The total spin of the ground state of a Heisenberg magnet on a bow tie

Site i has spin sᵢ and spin vector Sᵢ (ħ = 1). How large can the total spin of a ground state be, and how much does a larger spin cost?
  (a) H = 3S₁·S₂ + 2S₁·S₃ + 2S₂·S₃ + 2S₃·S₄ + 2S₃·S₅ + 3S₄·S₅, with all spins 1
  (b) H = 4S₁·S₂ + S₁·S₃ + S₂·S₃ + S₃·S₄ + S₃·S₅ + 4S₄·S₅, with spin 3/2 on sites 1, 2, 4 and 5; 1/2 on site 3

(a) First take the state with
  the singlets S₁·S₂ = S₄·S₅ = −2
  S₃ᶻ = 1
A bond between separate factors of the state gives ⟨Sᵢᶻ⟩⟨Sⱼᶻ⟩. This gives ⟨H⟩ = 3·(−2) + 3·(−2) = −12.

Over all pairs of a group with total spin S, Σ Sᵢ·Sⱼ = [S(S+1) − Σ sᵢ(sᵢ+1)]/2. Two groups of sites whose spins add up to p and q have, at total spin S, a scalar product of at least [S(S+1) − p(p+1) − q(q+1)]/2. When a block's field μ equals one of its allowed values of S, S(S+1)/2 − μS is least there. A multiplet of spin 2 or more has a member with Σᵢ Sᵢᶻ ≥ 2. On it, write H as the sum of the left sides in
  S₁·S₂ − 2(S₁ + S₂)ᶻ ≥ (6 − 2·2)/2 − 4 = −3
  S₄·S₅ − 2(S₄ + S₅)ᶻ ≥ −3
  2[S₁·S₂ + S₁·S₃ + S₂·S₃ − (S₁ + S₂ + S₃)ᶻ] ≥ 2[(2 − 3·2)/2 − 1] = −6
  2[S₃·S₄ + S₃·S₅ + S₄·S₅ − (S₃ + S₄ + S₅)ᶻ] ≥ −6
  4Σᵢ Sᵢᶻ ≥ 8
The shared terms add up: 1 + 2 = 3 for S₁·S₂, S₄·S₅; −1·2 − 2 + 4 = 0 for S₁ᶻ, S₂ᶻ, S₄ᶻ, S₅ᶻ; −2 − 2 + 4 = 0 for S₃ᶻ. So its energy is at least −10.

Every ground state therefore has spin at most 1, and reaching spin 2 costs at least −10 + 12 = 2. Numerically (uncertified) the two energies are −13.000 and −8.000, so that is 40% of the true cost.

(b) First take the state with
  the singlets S₁·S₂ = S₄·S₅ = −15/4
  S₃ᶻ = 1/2
This gives ⟨H⟩ = 4·(−15/4) + 4·(−15/4) = −30.

A multiplet of spin 3/2 or more has a member with Σᵢ Sᵢᶻ ≥ 3/2. On it, write H as the sum of the left sides in
  (3/2)(−S₃ᶻ) ≥ −3/4
  3[S₁·S₂ − (S₁ + S₂)ᶻ] ≥ 3[(2 − 2·(15/4))/2 − 1] = −45/4
  3[S₄·S₅ − (S₄ + S₅)ᶻ] ≥ −45/4
  S₁·S₂ + S₁·S₃ + S₂·S₃ − (3/2)(S₁ + S₂ + S₃)ᶻ ≥ (15/4 − 2·(15/4) − 3/4)/2 − 9/4 = −9/2
  S₃·S₄ + S₃·S₅ + S₄·S₅ − (3/2)(S₃ + S₄ + S₅)ᶻ ≥ (15/4 − 3/4 − 2·(15/4))/2 − 9/4 = −9/2
  (9/2)Σᵢ Sᵢᶻ ≥ 27/4
Here −3/2 − 1·(3/2) − 1·(3/2) + 9/2 = 0 for S₃ᶻ; 3 + 1 = 4 for S₁·S₂, S₄·S₅; −3 − 1·(3/2) + 9/2 = 0 for S₁ᶻ, S₂ᶻ, S₄ᶻ, S₅ᶻ. So its energy is at least −51/2 = −25.5.

Every ground state therefore has spin 1/2, and reaching spin 3/2 costs at least −51/2 + 30 = 9/2 = 4.5. Numerically the two energies are −30.000 and −25.500, so that is all of the true cost.